Chiral Rabi model with a Stark term and a Kerr term: bounds on ⟨a†a⟩

A doublet (σz = ±1, σ₊ = σ₋† = |↑⟩⟨↓|) couples to untruncated oscillators a and b. In units of a's quantum,
H = a†a + b†b + 0.25σz − 0.25σz a†a + 0.1a†²a² + 0.6(aσ₊ + a†σ₋) + 0.6(b†σ₊ + bσ₋).
Enclose ⟨a†a⟩ in the lowest of the states that H connects to |0,1,↓⟩ (no quanta in a, one in b).

Bounds are rounded outwards (lower ones down, upper ones up), and pivots are rounded down. Widths come from the printed numbers.

aσ₊ annihilates |0,1,↓⟩, and b†σ₊ and a†σ₋ alternately generate |0,1,↓⟩, |0,2,↑⟩, |1,2,↓⟩, |1,3,↑⟩, |2,3,↓⟩, …. In this chain d(n) = ⟨n|H|n⟩ and β(n) = ⟨n−1|H|n⟩², counting sites from 0.
|j,j+1,↓⟩: d(2j) = j + (j+1) − 0.25 + 0.25j + 0.1j(j−1) = 0.1j² + 2.15j + 0.75, β(2j) = 0.36j.
|j,j+2,↑⟩: d(2j+1) = j + (j+2) + 0.25 − 0.25j + 0.1j(j−1) = 0.1j² + 1.65j + 2.25, β(2j+1) = 0.36(j+2).
Thus d = 0.75, 2.25, 3, 4, 5.45, 5.95, 8.1, 8.1, … and β = 0, 0.72, 0.36, 1.08, 0.72, 1.44, 1.08, 1.8, ….

The lowest state is a trial state for H + εa†a, whose lowest level therefore obeys E(ε) ≤ E(0) + ε⟨a†a⟩. So E(0) is needed from above, and E(±ε) from below. The state ψ = (50, −24, 6, −2) has Σψ² = 3116 and Σdψ² = 1875 + 1296 + 108 + 16 = 3295, and the links subtract 2(1200√0.72 + 144√0.36 + 12√1.08) ≥ 2234.2, so ⟨H⟩ ≤ (3295 − 2234.2)/3116 ≤ 0.3405. Its own value of a†a, (36 + 4)/3116 ≈ 0.0128, is no bound.

For ε = 0.05, d(2j) = 0.1j² + 2.2j + 0.75 and d(2j+1) = 0.1j² + 1.7j + 2.25. For any weight q > 0, a link can lower the energy by at most qψ(n)² + (β/q)ψ(n−1)², by a completed square. So H ≥ diag R, with R(n) = d(n) − q(n) − β(n+1)/q(n+1) and q(0) = 0. The weights q(2j) = 2j and q(2j+1) = j+2 give
R(2j) = 0.1j² + 2.2j + 0.75 − 2j − 0.36 = 0.1j² + 0.2j + 0.39,
R(2j+1) = 0.1j² + 1.7j + 2.25 − (j+2) − 0.18 = 0.1j² + 0.7j + 0.07.
Beyond site 3, R(n) ≥ R(4) = 1.19 ≥ x = 0.3406, so there the pivots of H − x, eliminated inwards by p(n) = d(n) − x − β(n+1)/p(n+1), are at least q(n). From q(4) = 4, rounding down:
p(3): 3.7094 − 0.72/4 → 3.5294
p(2): 2.7094 − 1.08/3.5294 → 2.4033
p(1): 1.9094 − 0.36/2.4033 → 1.7596
p(0): 0.4094 − 0.72/1.7596 → 0.0002
All are positive, so E(0.05) ≥ 0.3406.

For ε = −0.05, d(2j) = 0.1j² + 2.1j + 0.75 and d(2j+1) = 0.1j² + 1.6j + 2.25. The same q gives R(2j) = 0.1j² + 0.1j + 0.39 and R(2j+1) = 0.1j² + 0.6j + 0.07. Beyond site 3, R(n) ≥ R(4) = 0.99 ≥ x = 0.3393, and from q(4) = 4:
p(3): 3.6107 − 0.72/4 → 3.4307
p(2): 2.6107 − 1.08/3.4307 → 2.2958
p(1): 1.9107 − 0.36/2.2958 → 1.7538
p(0): 0.4107 − 0.72/1.7538 → 0.0001
So E(−0.05) ≥ 0.3393.

Hence ⟨a†a⟩ ≥ (0.3406 − 0.3405)/0.05 = 0.002 and ⟨a†a⟩ ≤ (0.3405 − 0.3393)/0.05 = 0.024. With more digits in the energies, and ⟨a†a⟩ ≈ 0.0133 as the scale:
last site kept | ε | lower | upper | width/⟨a†a⟩
1 | ±0.1 | −0.33 | 0.33 | 50
1 | ±0.01 | −3.26 | 3.26 | 490
1 | ±0.001 | −32.6 | 32.6 | 4902
3 | ±0.1 | 0.0107 | 0.0159 | 0.39
3 | ±0.01 | −0.006 | 0.032 | 2.9
3 | ±0.001 | −0.18 | 0.20 | 29
7 | ±0.1 | 0.0126 | 0.0140 | 0.11
7 | ±0.01 | 0.01320 | 0.01335 | 0.011
7 | ±0.001 | 0.013269 | 0.013284 | 0.0011

The curvature −E″(0) ≈ 0.013 adds about 0.013|ε| to the width at small ε, while errors in the energies are divided by |ε|. From the row with last site 7 and ε = ±0.001, 0.013269 ≤ ⟨a†a⟩ ≤ 0.013284.